Stability against breakup of charges (+1, −1, +2, −1) of masses (10, 10, 1, 1) in a plane

Four point charges move in a continuous plane, with H = Σ pᵢ²/2mᵢ + Σᵢ<ⱼ qᵢqⱼ/rᵢⱼ and ħ = 1. Particles 1 to 4 have charges +1, −1, +2, −1 and masses 10, 10, 1, 1. E is the bottom of the spectrum, at zero total momentum. Labels such as 12 name groups of particles. Is there a bound state, and by how much?

All bounds are rounded outwards (lower ones down, upper ones up), with T and the required −V rounded up. Percentages come from the printed numbers and, except the first trial function's, are rounded down.

By the HVZ theorem the continuum starts at the lowest breakup into two fragments. A trial energy proves binding only against lower bounds on those. A fragment with no attraction counts as 0, and a pair with attraction −g/r and ν = 1/mᵢ + 1/mⱼ has −2g²/ν. Triples are bounded below by a verified local energy (Barta) or by their pairs. Upper bounds come from Gaussians or from their own breakups. Rounded outwards:
12: g = 1, ν = 0.2, energy −10
14: g = 1, ν = 1.1, energy [−1.8182, −1.8181]
23: g = 2, ν = 1.1, energy [−7.2728, −7.2727]
34: g = 2, ν = 2, energy −4
123: [−10.0203, −10.0000], not shown to be below its pair 12
124: [−10.0140, −10.0000], not shown to be below its pair 12
134: [−4.0059, −4.0000], not shown to be below its pair 34
234: [−9.0984, −9.0622], at least 24% below its pair 23

The breakups are:
fragments | their charges | energy
12 + 34 | 0, +1 | −14
124 + 3 | −1, +2 | [−10.0140, −10.0000]
123 + 4 | +2, −1 | [−10.0203, −10.0000]
14 + 23 | 0, +1 | [−9.0910, −9.0908]
234 + 1 | 0, +1 | [−9.0984, −9.0622]
134 + 2 | +2, −1 | [−4.0059, −4.0000]
13 + 24 | +3, −2 | 0
The lowest is 12 + 34.

A first trial function is exp(−Σ aᵢⱼrᵢⱼ²), with a₁₂ = 39, a₁₄ = 0.014, a₂₃ = 0.035, a₃₄ = 1.6 and the rest zero. Its kinetic energy is Σaν ≈ (39 × 0.2 + 0.014 × 1.1 + 0.035 × 1.1 + 1.6 × 2) ≈ 11.05. Each ⟨1/r⟩ is √(2π/Ω), where Ω is the pair's resistance in a network of conductances aᵢⱼ: Ω₁₂ = 0.02563, Ω₁₃ = 20.47, Ω₁₄ = 20.74, Ω₂₃ = 20.46, Ω₂₄ = 20.73, Ω₃₄ = 0.6211. The potential energy is −15.66 + 2 × 0.5540 − 0.5504 − 2 × 0.5542 + 0.5505 − 2 × 3.181 ≈ −22.02. The total, about −10.97, is 22% short of −14.0000.

Sums of such Gaussians, with every aᵢⱼ locally optimized as a random search adds terms, under a growing cap on their widths, give in ball arithmetic the upper bounds U. Margins are relative, and rounded down.
Gaussians | U | margin below −14.0000 | seconds
1 | −10.98 | −21.6% | 0.07
3 | −13.25 | −5.36% | 0.2
8 | −13.91 | −0.643% | 0.6
20 | −13.9934 | −0.0472% | 1.5
60 | −14.0047 | 0.0335% | 3.1
200 | −14.0103 | 0.0735% | 10

U first passes −14.0000 with 60 Gaussians. The system is bound, by at least 0.0103. A separate splitting of H into triples gives E ≥ −15.157, so the binding energy is at most 1.16.

In the last trial state (⟨1/r⟩ is rounded so as to raise the energy, and ⟨r⟩ is uncertified):
pairs | qᵢqⱼ | ⟨1/r⟩ | ⟨r⟩ | ⟨r⟩ of the pair alone
12 | −1 | 19.874 | 0.101 | 0.100
13 | +2 | 0.76877 | 3.16 | –
14 | −1 | 0.77843 | 3.16 | 0.550
23 | −2 | 0.83640 | 3.16 | 0.275
24 | +1 | 0.76251 | 3.16 | –
34 | −2 | 3.9972 | 0.500 | 0.500
Its potential energy is thus V ≤ −28.019, and its kinetic energy is found to be T ≤ 49.489/m₁ + 49.568/m₂ + 2.0790/m₃ + 2.0258/m₄. For other masses the same state, best dilated, gives E ≤ −V²/(4T). That proves binding if it's below each breakup whose fragments don't have opposite charges, since a 1/r tail binds any that do. For a fragment of three or more, lighter particles keep the lower bound, and ones f times as heavy at worst multiply it by f. For example:
change | T | E ≤ | those breakups ≥ | verdict
m₁ × 0.97 | 14.164 | −13.856 | −13.848 (12 + 34) | bound
m₁ × 1.03 | 13.867 | −14.153 | −14.148 (12 + 34) | bound
m₂ × 0.97 | 14.164 | −13.856 | −13.848 (12 + 34) | bound
m₂ × 1.03 | 13.867 | −14.153 | −14.148 (12 + 34) | bound
m₃ × 0.97 | 14.075 | −13.944 | −13.940 (12 + 34) | bound
m₃ × 1.03 | 13.950 | −14.069 | −14.060 (12 + 34) | bound
m₄ × 0.97 | 14.074 | −13.945 | −13.940 (12 + 34) | bound
m₄ × 1.03 | 13.952 | −14.067 | −14.060 (12 + 34) | bound
At the original masses it's enough that −V ≥ 28.011 > √(4 × 14.011 × 14.0000). The repulsions add up to at most 2.301 and can only raise thresholds, so they could all be 0.34% stronger.